A rational local energy for a cosh-type well in three-dimensional hyperbolic space

(a) A particle in three-dimensional hyperbolic space of curvature −1 has H = −∇² + V with V = 4 cosh⁴r − 4 sech⁶r (ħ²/2m = 1), where r is the distance from a fixed point. E₀ is its lowest energy. Bound E₀ by Barta's inequality, with a polynomial factor in the positive function, and by a trial state.
(b) As in (a), with V = 4 cosh⁴r − 8 sech⁶r.
(c) As in (a), with V = 4 cosh⁴r − 36 sech⁶r.

Bounds are rounded outwards (lower ones down, upper ones up). Gaps and percentages come from the rounded numbers as printed.

(a) The ground state has no node, so work among radial states. Here ∇²ψ = ψ″ + 2ψ′ coth r, with weight sinh²r. Put y = sech²r ∈ (0, 1], so that y′ = −2y tanh r, tanh²r = 1 − y and V = 4/y² − 4y³.

If ψ > 0 and U = Hψ/ψ, the energy of any gψ is ∫ψ²(g′² + Ug²) with the same weight, so E₀ ≥ inf U.

Take ψ = φ = sech⁵r. Then
  ψ′/φ = −5 tanh r
  ∇²ψ/φ = 15 − 30y
  U = 4/y² − 15 + 30y − 4y³
  y²(U − 38/3) = 4 − 83y²/3 + 30y³ − 4y⁵ = (y − 2/3)²[y(1 − y)(28/3 + 4y) + 46y/3 + 59/12] + (289/108)(y − 14/17)² ≥ 0
so E₀ ≥ 38/3 > 12.666.

Take ψ = (1 − 3y/8)φ with φ = (sech r)^(23/4). Then
  ψ′/φ = (93y/32 − 23/4) tanh r
  ∇²ψ/φ = 345/16 − 7107y/128 + 3255y²/128
  U = (4/y² − 3/(2y) − 345/16 + 7107y/128 − 3255y²/128 − 4y³ + 3y⁴/2)/(1 − 3y/8)
  y²(8 − 3y)(U − 66/5) = 32 − 12y − 2781y²/10 + 38703y³/80 − 3255y⁴/16 − 32y⁵ + 12y⁶ = (y − 2/3)²[12y²(y − 2/3)² + (1 − y)(4621/90 + 3767y/16) + 2468/135] + (1282/1215 − 319y/324) ≥ 0
so E₀ ≥ 66/5 = 13.2.

Upper bound. The mean energy of any trial state is at least E₀. The state ψ = (sech r)^a has ⟨yⁿ⁺¹⟩/⟨yⁿ⟩ = 2(a + n − 1)/(2a + 2n + 1), and kinetic energy 3a²/(2a + 1). So ⟨H⟩ = 3a²/(2a + 1) + (2a − 1)(2a − 3)/((a − 3)(a − 2)) − 32a(a + 1)(a − 1)/((2a + 1)(2a + 3)(2a + 5)), which has a minimum near a = 6.21, and a = 6 gives E₀ ≤ 108/13 + 33/4 − 448/221 = 12845/884 < 14.531.

A more flexible state does better. Take ψ = (1 − 2y/3)φ with φ = (sech r)^(15/2), so that ψ′/φ = (19y/3 − 15/2) tanh r. Averaging over the normalized φ², ⟨yⁿ⁺¹⟩/⟨yⁿ⟩ = (2n + 13)/(2(n + 8)), so ⟨1/y²⟩ = 56/33, ⟨1/y⟩ = 14/11, ⟨y⟩ = 13/16, ⟨y²⟩ = 65/96, ⟨y³⟩ = 221/384, ⟨y⁴⟩ = 4199/8448 and ⟨y⁵⟩ = 29393/67584. Then
  norm = ⟨1 − 4y/3 + 4y²/9⟩ = 1 − 13/12 + 65/216 = 47/216
  kinetic = ⟨225/4 − 605y/4 + 1216y²/9 − 361y³/9⟩ = 225/4 − 7865/64 + 2470/27 − 79781/3456 = 2023/1152
  potential = ⟨4/y² − 16/(3y) + 16/9 − 4y³ + 16y⁴/3 − 16y⁵/9⟩ = 224/33 − 224/33 + 16/9 − 221/96 + 4199/1584 − 29393/38016 = 51451/38016
and E₀ ≤ (2023/1152 + 51451/38016)/(47/216) = 59105/4136 < 14.291.

So 13.200 ≤ E₀ ≤ 14.291, a gap of 7.7% of the zero-point energy. Numerically (uncertified) E₀ ≈ 14.2143. On the same scale the lower bounds 12.666 and 13.200 miss it by 11% and 7.1%, and the upper bounds 14.531 and 14.291 by 2.2% and 0.54%.

(b) Put y = sech²r ∈ (0, 1], so that y′ = −2y tanh r, tanh²r = 1 − y and V = 4/y² − 8y³.

Take ψ = φ = (sech r)^(11/2). Then
  ψ′/φ = −(11/2) tanh r
  ∇²ψ/φ = 77/4 − 143y/4
  U = 4/y² − 77/4 + 143y/4 − 8y³
  y²(U − 67/6) = 4 − 365y²/12 + 143y³/4 − 8y⁵ = (y − 2/3)²[y(1 − y)(56/3 + 8y) + 77y/12 + 11/60] + (1024/135)(y − 23/32)² ≥ 0
so E₀ ≥ 67/6 > 11.166.

Take ψ = (1 − y/3)φ with φ = (sech r)^(37/6). Then
  ψ′/φ = (49y/18 − 37/6) tanh r
  ∇²ψ/φ = 925/36 − 3293y/54 + 2695y²/108
  U = (4/y² − 4/(3y) − 925/36 + 3293y/54 − 2695y²/108 − 8y³ + 8y⁴/3)/(1 − y/3)
  y²(3 − y)(U − 23/2) = 12 − 4y − 1339y²/12 + 1750y³/9 − 2695y⁴/36 − 24y⁵ + 8y⁶ = (1 − y)[(y − 2/3)²[y(1 − y)(8/3 + 8y) + 3559y/36 + 305/12] + 4(y − 131/324)² + 1307/26244] ≥ 0
so E₀ ≥ 23/2 = 11.5.

Upper bound. The state ψ = (sech r)^a has ⟨yⁿ⁺¹⟩/⟨yⁿ⟩ = 2(a + n − 1)/(2a + 2n + 1), and kinetic energy 3a²/(2a + 1). So ⟨H⟩ = 3a²/(2a + 1) + (2a − 1)(2a − 3)/((a − 3)(a − 2)) − 64a(a + 1)(a − 1)/((2a + 1)(2a + 3)(2a + 5)), which has a minimum near a = 6.45, and a = 6 gives E₀ ≤ 108/13 + 33/4 − 896/221 = 11053/884 < 12.504.

A more flexible state does better. Take ψ = (1 − 5y/8)φ with φ = sech⁸r, so that ψ′/φ = (25y/4 − 8) tanh r. Averaging over the normalized φ², ⟨yⁿ⁺¹⟩/⟨yⁿ⟩ = 2(n + 7)/(2n + 17), so ⟨1/y²⟩ = 13/8, ⟨1/y⟩ = 5/4, ⟨y⟩ = 14/17, ⟨y²⟩ = 224/323, ⟨y³⟩ = 192/323, ⟨y⁴⟩ = 3840/7429 and ⟨y⁵⟩ = 16896/37145. Then
  norm = ⟨1 − 5y/4 + 25y²/64⟩ = 1 − 35/34 + 175/646 = 78/323
  kinetic = ⟨64 − 164y + 2225y²/16 − 625y³/16⟩ = 64 − 2296/17 + 31150/323 − 7500/323 = 698/323
  potential = ⟨4/y² − 5/y + 25/16 − 8y³ + 10y⁴ − 25y⁵/8⟩ = 13/2 − 25/4 + 25/16 − 1536/323 + 38400/7429 − 10560/7429 = 95633/118864
and E₀ ≤ (698/323 + 95633/118864)/(78/323) = 117499/9568 < 12.281.

So 11.500 ≤ E₀ ≤ 12.281, a gap of 4.8% of the zero-point energy (16.2). Numerically (uncertified) E₀ ≈ 12.2217. On the same scale the lower bounds 11.166 and 11.500 miss it by 6.5% and 4.5%, and the upper bounds 12.504 and 12.281 by 1.7% and 0.37%.

(c) Put y = sech²r ∈ (0, 1], so that y′ = −2y tanh r, tanh²r = 1 − y and V = 4/y² − 36y³.

Take ψ = φ = (sech r)^(35/4). Then
  ψ′/φ = −(35/4) tanh r
  ∇²ψ/φ = 945/16 − 1365y/16
  U = 4/y² − 945/16 + 1365y/16 − 36y³
  y²(U + 23/4) = 4 − 853y²/16 + 1365y³/16 − 36y⁵ = (1 − y)[(y − 1/2)²(219/16 + 72y + 36y²) + (37/64 − 5y/16)] ≥ 0
so E₀ ≥ −23/4 = −5.75.

Take ψ = (1 + 5y/3)φ with φ = (sech r)^(23/3). Then
  ψ′/φ = (−23/3 − 145y/9) tanh r
  ∇²ψ/φ = 391/9 + 1541y/27 − 4640y²/27
  U = (4/y² + 20/(3y) − 391/9 − 1541y/27 + 4640y²/27 − 36y³ − 60y⁴)/(1 + 5y/3)
  y²(3 + 5y)(U + 21/4) = 12 + 20y − 1375y²/12 − 5219y³/36 + 4640y⁴/9 − 108y⁵ − 180y⁶ = (1 − y)[y(y − 11/20)²(45467/180 + 486y + 180y²) + (4343/90)(y − 9/20)² + (8913/4000 − 70547y/72000)] ≥ 0
so E₀ ≥ −21/4 = −5.25.

Upper bound. The state ψ = (sech r)^a has ⟨yⁿ⁺¹⟩/⟨yⁿ⟩ = 2(a + n − 1)/(2a + 2n + 1), and kinetic energy 3a²/(2a + 1). So ⟨H⟩ = 3a²/(2a + 1) + (2a − 1)(2a − 3)/((a − 3)(a − 2)) − 288a(a + 1)(a − 1)/((2a + 1)(2a + 3)(2a + 5)), which has a minimum near a = 8.87, and a = 9 gives E₀ ≤ 243/19 + 85/14 − 69120/3059 = −22849/6118 < −3.734.

So −5.250 ≤ E₀ ≤ −3.734, a gap of 5.4% of the zero-point energy (28.3). Numerically (uncertified) E₀ ≈ −3.7454. On the same scale the lower bounds −5.750 and −5.250 miss it by 7.1% and 5.3%, and the upper by 0.040%.